A four-state model of the dipole moment μ_z of ClBO, bounded by hand

ClBO is linear, in the order Cl–B–O along z. It has Cl–B = 1.69 Å and B–O = 1.21 Å. Take the Coulomb Hamiltonian Ĥ of 8 electrons (22 more are frozen) in 8 orbitals: 2π⁴ 3π⁴ of Hartree–Fock (RHF) in cc-pVDZ, and the 4 virtual combinations closest to the STO-3G space. A is the dipole moment μ_z, Σqz over all charges q, about the centre of nuclear charge (in D).

Keep only the RHF determinant Φ and the normalized parts 3π² → 4π² of ĤΦ, 3π → 4π of AΦ and 2π 3π → 4π² of ĤΦ. In that order, rounding defines a finite model. With rows separated by semicolons, the energy above Φ's, in 0.01 Eh, is
H = [0, 17, 0, 13; 17, 131, 9, 1; 0, 9, 67, 26; 13, 1, 26, 150],
and A = −2.817 + 0.1B, with
B = [0, 0, 57, 0; 0, −11, 69, 84; 57, 69, −6, 0; 0, 84, 0, −45].
Enclose ⟨B⟩ in the lowest eigenvector ψ of H, whose eigenvalue is E₀. Bounds are rounded outwards.

The bounds on s² and 2sΔ, and the second proof's energy U, are rounded up before they are used. Widths and the percentage come from the printed numbers.

Without its first row and column, H has Gershgorin discs that start at 131 − 9 − 1 = 121, 67 − 9 − 26 = 32 and 150 − 1 − 26 = 123. By interlacing, its second eigenvalue is at least β = 32. The discs of B give −164 ≤ B ≤ 142. A trial vector with mean energy U and variance σ² is within an angle of ψ whose sine s obeys s² ≤ σ²/(σ² + (β − U)²). If B has mean b and variance Δ² in it, splitting ψ along and across it gives b − 2sΔ − s²(b + 164) ≤ ⟨B⟩ ≤ b + 2sΔ + s²(142 − b).

Φ itself has U = b = 0, σ² = 17² + 13² = 458 and Δ² = 57² = 3249. So s² ≤ 458/(458 + 32²) ≈ 0.310, 2sΔ ≤ 63.5, and ⟨B⟩ lies in [−115, 108].

First-order perturbation theory gives (1, −17/131, 0/67, −13/150), and 20 times that rounds to v = (20, −3, 0, −2). Then v·v = 413, Hv = (−77, −55, −79, −43) and Bv = (0, −135, 933, −162), so U = −1289/413 ≈ −3.1211, σ² = 17044/413 − U² ≈ 31.528, b = 729/413 ≈ 1.765 and Δ² = 914958/413 − b² ≈ 2212. So s² ≤ 31.528/(31.528 + 35.121²) ≈ 0.0250, 2sΔ ≤ 14.9, and ⟨B⟩ lies in [−18, 21].

Correcting each entry but the first by its residual over H_ii − U gives (20, −3 + 64.4/134.1, 79/70.1, −2 + 49.2/153.1), and 5 times that rounds to v = (100, −13, 6, −8). Then v·v = 10269, Hv = (−325, 43, 77, 243) and Bv = (342, −115, 4767, −732), so U = −34541/10269 ≈ −3.36362, σ² = 172452/10269 − U² ≈ 5.4795, b = 70153/10269 ≈ 6.832 and Δ² = 23390302/10269 − b² ≈ 2231. So s² ≤ 5.4795/(5.4795 + 35.364²) ≈ 0.00437, 2sΔ ≤ 6.25, and ⟨B⟩ lies in [−1, 14].

A second proof needs no gap. If H + λB − L is positive, its mean in ψ gives λ⟨B⟩ ≥ L − E₀ ≥ L − U, with U = −3.363 from the last v. Each L is just under the lowest eigenvalue of H + λB, found numerically, at the best of 12 round λ of each sign. For λ = 0.02 and L = −3.291 that matrix is [3.291, 17, 1.14, 13; 17, 134.071, 10.38, 2.68; 1.14, 10.38, 70.171, 26; 13, 2.68, 26, 152.391]. Eliminating from the last row up, exactly but shown rounded, leaves [2.182, 16.7714, −1.078; 16.7714, 134.0239, 9.9228; −1.078, 9.9228, 65.735], then [2.1643, 16.9341; 16.9341, 132.526], and finally 2.1643 − 16.9341²/132.526 ≈ 0.0005. All pivots are positive, so ⟨B⟩ ≥ (−3.291 + 3.363)/0.02 = 3.6.

For λ = −0.05 and L = −3.792 that matrix is [3.792, 17, −2.85, 13; 17, 135.342, 5.55, −3.2; −2.85, 5.55, 71.092, 26; 13, −3.2, 26, 156.042]. Eliminating from the last row up, exactly but shown rounded, leaves [2.709, 17.2666, −5.0161; 17.2666, 135.2764, 6.0832; −5.0161, 6.0832, 66.7598], then [2.3321, 17.7237; 17.7237, 134.7221], and finally 2.3321 − 17.7237²/134.7221 ≈ 0.0004. All pivots are positive, so ⟨B⟩ ≤ (−3.792 + 3.363)/(−0.05) = 8.58.

The second proof's interval is 3.0 times narrower than the first proof's best. Together they put ⟨B⟩ in [3.6, 8.58], and this model's ⟨A⟩ in [−2.457, −1.959] D. Diagonalization (uncertified) gives E₀ = −3.399, a second eigenvalue of 59.0 against β = 32, and ⟨B⟩ = 6.127, of whose size the width is 81%. With all ¹A₁ states of these orbitals, ⟨A⟩ would be −2.23; the bounds cover neither the truncation nor the rounding.